Moment bounds for a linear bridge between formally t₂g¹ and t₂g² ions

The cluster has eight orbitals and seven electrons, with model parameters in eV:
- ions A and B: orbitals xz, yz and xy at ε = −1.2, with xz and yz raised by 0.5; U = 4, J = 0.8
- ligand L: orbitals x and y at ε = 0; no interaction
Each atom has Σ εᵢnᵢ + U Σ nᵢ↑nᵢ↓, plus Kanamori's (U − 5J/2)nᵢnⱼ − 2J Sᵢ·Sⱼ + J(c†ᵢ↑c†ᵢ↓cⱼ↓cⱼ↑ + h.c.) for each pair of its orbitals. The hopping −t Σσ (c†ᵢσ cⱼσ + h.c.) has t = 0.4 for A(xz)–L(x), A(yz)–L(y), B(xz)–L(x) and B(yz)–L(y).

E(S) is this finite model's lowest energy with total spin S, measured from −1.5 eV, the rounded minimum without hopping. Do high-degree operators on single atoms or bilinears between atoms give the better lower bound?

Bounds are rounded outwards (lower ones down, upper ones up). Gaps and percentages come from the printed numbers.

Writing n(s) for n electrons with spin s, the interacting atoms have these lowest energies at and near their fillings:
- A and B: 0(0) at 0; 1(1/2) at −1.2; 2(0) at 1.054; 2(1) at −0.3; 3(1/2) at 4.457; 3(3/2) at 2.2

Without hopping, a lowest state has 1(1/2) on A, 4(0) on L and 2(1) on B, at −1.2 − 0.3. With it, numerical eigenvectors give E(1/2) ≤ −0.6378, E(3/2) ≤ −0.6866, E(5/2) ≤ 0.6869 and E(7/2) ≤ 3.2780. For certified lower bounds we minimize ⟨H⟩ over symmetric moments that make ⟨X†Y⟩ positive semidefinite for X and Y in one list for the whole cluster, in a state annihilated by Σnᵢ − 7, by the total Sᶻ − S and S⁺, and by operators that lead to an impossible sector. The list always has 1, c, c† and the bilinears within each atom.

One route adds the bilinears between atoms, which gives the D, Q and G conditions. The other makes each interacting atom's density matrix positive, and adds the spin-½ parts of its cubic operators c†cc and quintic ones c†c†ccc, with adjoints, in which just one orbital, a hopping one, appears an odd number of times. For example, with A's orbitals numbered in order, the commutator of c₁↑ with that atom's energy is −0.7c₁↑ + 4n₁↓c₁↑ + 1.6n₂↑c₁↑ + 2.4n₂↓c₁↑ − 0.8S⁻₂c₁↓ + 0.8c†₁↓c₂↓c₂↑ + 1.6n₃↑c₁↑ + 2.4n₃↓c₁↑ − 0.8S⁻₃c₁↓ + 0.8c†₁↓c₃↓c₃↑. Spin dressing adds Sᶻc↑ + S⁻c↓, with an ion's spin and another atom's hopping electron.

constraints | moments for each S | seconds | E(1/2) ≥ | E(3/2) ≥ | gap/|E(3/2)|
atomic density matrices | 132, 132 | 0.3 | −1.092 | −1.009 | 47%
those + cubic | 216, 216 | 0.5 | −0.875 | −0.788 | 15%
those + cubic + quintic | 938, 938 | 6.6 | −0.802 | −0.7596 | 11%
DQG | 208, 208 | 0.9 | −0.777 | −0.7520 | 9.5%
DQG + atomic density matrices | 246, 246 | 1 | −0.7277 | −0.7263 | 5.8%
both routes | 1024, 1024 | 7.8 | −0.6809 | −0.7023 | 2.3%
both + spin dressing | 1209, 1209 | 14 | −0.6794 | −0.7005 | 2.0%

For the quartet, which hopping takes down to −0.687 eV, the two routes do about equally well. The trial states put the doublet 48.8 meV above the quartet, and the table proves at least 7.2 meV. These are some uncertified optimal moments for S = 3/2, each rounded on its own, where a hop is Σσ (c†c + h.c.).

mean of | first row | with cubic | DQG | last row | trial state, symmetrized
electrons in A(xz) | 0.452 | 0.365 | 0.356 | 0.344 | 0.337
electrons in A(xy) | 0.928 | 1.000 | 0.937 | 0.991 | 1.000
electrons in L(x) | 1.668 | 1.771 | 1.851 | 1.822 | 1.826
spin squared on A | 1.790 | 1.638 | 1.516 | 1.576 | 1.571
hop A(xz)–L(x) | 1.049 | 0.812 | 0.639 | 0.717 | 0.709
spin product of A and B | 0.415 | 0.541 | 0.584 | 0.598 | 0.599

Scaling every hopping changes the comparison as follows.

S | factor | E(S) ≤ | with cubic | gap | DQG | gap
1/2 | 0.25 | −0.0500 | −0.0707 | 41% | −0.259 | 418%
1/2 | 0.5 | −0.1875 | −0.2629 | 40% | −0.371 | 98%
1/2 | 2 | −1.9245 | −2.470 | 28% | −2.060 | 7.0%
1/2 | 4 | −5.2509 | −6.158 | 17% | −5.425 | 3.3%
3/2 | 0.25 | −0.0552 | −0.0625 | 13% | −0.257 | 366%
3/2 | 0.5 | −0.2051 | −0.2339 | 14% | −0.360 | 76%
3/2 | 2 | −2.0360 | −2.258 | 11% | −2.0775 | 2.0%
3/2 | 4 | −5.4609 | −5.799 | 6.2% | −5.5123 | 0.94%